Bound states of a waveguide junction with four leads

· · · ← A · ↑
· · · · B C D
← E · F G · ·
· H I J K L M
· N · O · P ·
← Q · · · · ·

The lettered columns are 1, 1, 1, 2, 1 and 2 wide, and the rows, from the top, 1, 1, 1, 1, 2 and 2 high. Each arrow continues its row or column to infinity. With hard walls, bound the eigenvalues λₙ of −∇² below the continuum.

Bounds are rounded outwards (lower ones down, upper ones up). Gaps and binding energies come from the printed numbers.

The leads are 1 and 2 wide, so the continuum's edge is π²/4 = 2.467401. Hersch's method gives each shared border its own number p, and adds p∫ψ² over that border to the energy on one side and −p∫ψ² on the other, which changes nothing in total. Each piece then separates into intervals with these Robin coefficients at their ends (∞ at walls), and λ₁ is at least the lowest piece's level. The table gives each interval's two coefficients and its ground state, with rounded constants and coordinates measured within the piece, and adds up the exact levels, each rounded down.

piece | x ends: ground state | y ends: ground state | level ≥
A | (2.79, ∞): sin(1.35(2−x)) | (−0.9, ∞): sin(0.542(1−y)) | 1.811 + 0.294 = 2.105
B | (∞, 2.7): sin(1.34x) | (−0.3, 0.9): sin(0.524(1−y) + 0.53) | 1.796 + 0.274 = 2.070
C | (−2.7, 1.2): cosh(2.71(1−x) + 0.48) | (∞, ∞): sin(πy) | −7.341 + 9.869 = 2.528
D | (−1.2, ∞): sinh(1.18(2−x)) | (∞, 0.61): sin(1.88y) | −1.390 + 3.549 = 2.159
E | (2.79, ∞): sin(2.43(1−x)) | (−2, ∞): sinh(1.92(1−y)) | 5.884 − 3.668 = 2.216
F | (∞, −1.2): sinh(0.790x) | (0.2, ∞): sin(1.69(1−y)) | −0.625 + 2.851 = 2.226
G | (1.2, ∞): sin(1.18(2−x)) | (0.4, 0.3): cos(0.812y − 0.46) | 1.396 + 0.659 = 2.055
H | (∞, −1.3): sinh(0.978x) | (2.7, 2): cos(1.81y − 0.98) | −0.956 + 3.289 = 2.333
I | (1.3, −2.7): cosh(2.71x + 0.52) | (∞, ∞): sin(πy) | −7.336 + 9.869 = 2.533
J | (2.7, −0.2): sin(1.02x + 0.36) | (2.7, −0.2): sin(1.02y + 0.36) | 1.033 + 1.033 = 2.066
K | (0.2, 1.9): sin(0.734(2−x) + 0.37) | (∞, −0.4): sin(1.26y) | 0.538 + 1.598 = 2.136
L | (−1.9, 2.7): sinh(1.88(1−x) + 0.86) | (2.7, ∞): sin(2.41(1−y)) | −3.552 + 5.819 = 2.267
M | (−2.7, ∞): sinh(2.70(2−x)) | (∞, ∞): sin(πy) | −7.290 + 9.869 = 2.579
N | (∞, ∞): sin(πx) | (1.2, −2.7): cosh(2.70y + 0.48) | 9.869 − 7.291 = 2.578
O | (∞, ∞): sin(πx) | (∞, −2.7): sinh(2.70y) | 9.869 − 7.290 = 2.579
P | (∞, ∞): sin(πx) | (∞, −2.7): sinh(2.70y) | 9.869 − 7.290 = 2.579
Q | (0.61, ∞): sin(1.88(1−x)) | (∞, −1.2): sinh(1.18y) | 3.549 − 1.390 = 2.159

The leads at D and Q, with p = −0.61, have π²/4 − 0.61² ≥ 2.095 and the leads at A and E, with p = −2.79, have π² − 2.79² ≥ 2.085. So λ₁ ≥ 2.055.

Cutting off a lead 1.5 widths down with a Robin wall of coefficient κ leaves a tail that costs at least its threshold minus κ². So λₙ is at least the smaller of that and the cut region's n-th level, which finite elements bound by Lehmann–Goerisch. The same functions, with tails that decay at the rate κ, give upper bounds. Binding is the edge minus the upper bound.

n | widest lead's κ | lower | upper | binding/edge | gap/binding
1 | 0.3217 | 2.36373 | 2.36384 | 4.20% | 0.11%

Neumann cuts at the arrows' tails (Robin ones in narrower leads) leave level 2 at or above 3.818, so exactly one level lies below the edge. The maps give the trial probabilities in percent (uncertified).

n = 1, with under 1% in the leads (rounding makes the sum 98%):
 ·  ·  ·  4  ·  ·
 ·  ·  · 25 <1 <1
<1  ·  4 44  ·  ·
<1 <1  4 17 <1 <1
<1  · <1  · <1  ·
<1  ·  ·  ·  ·  ·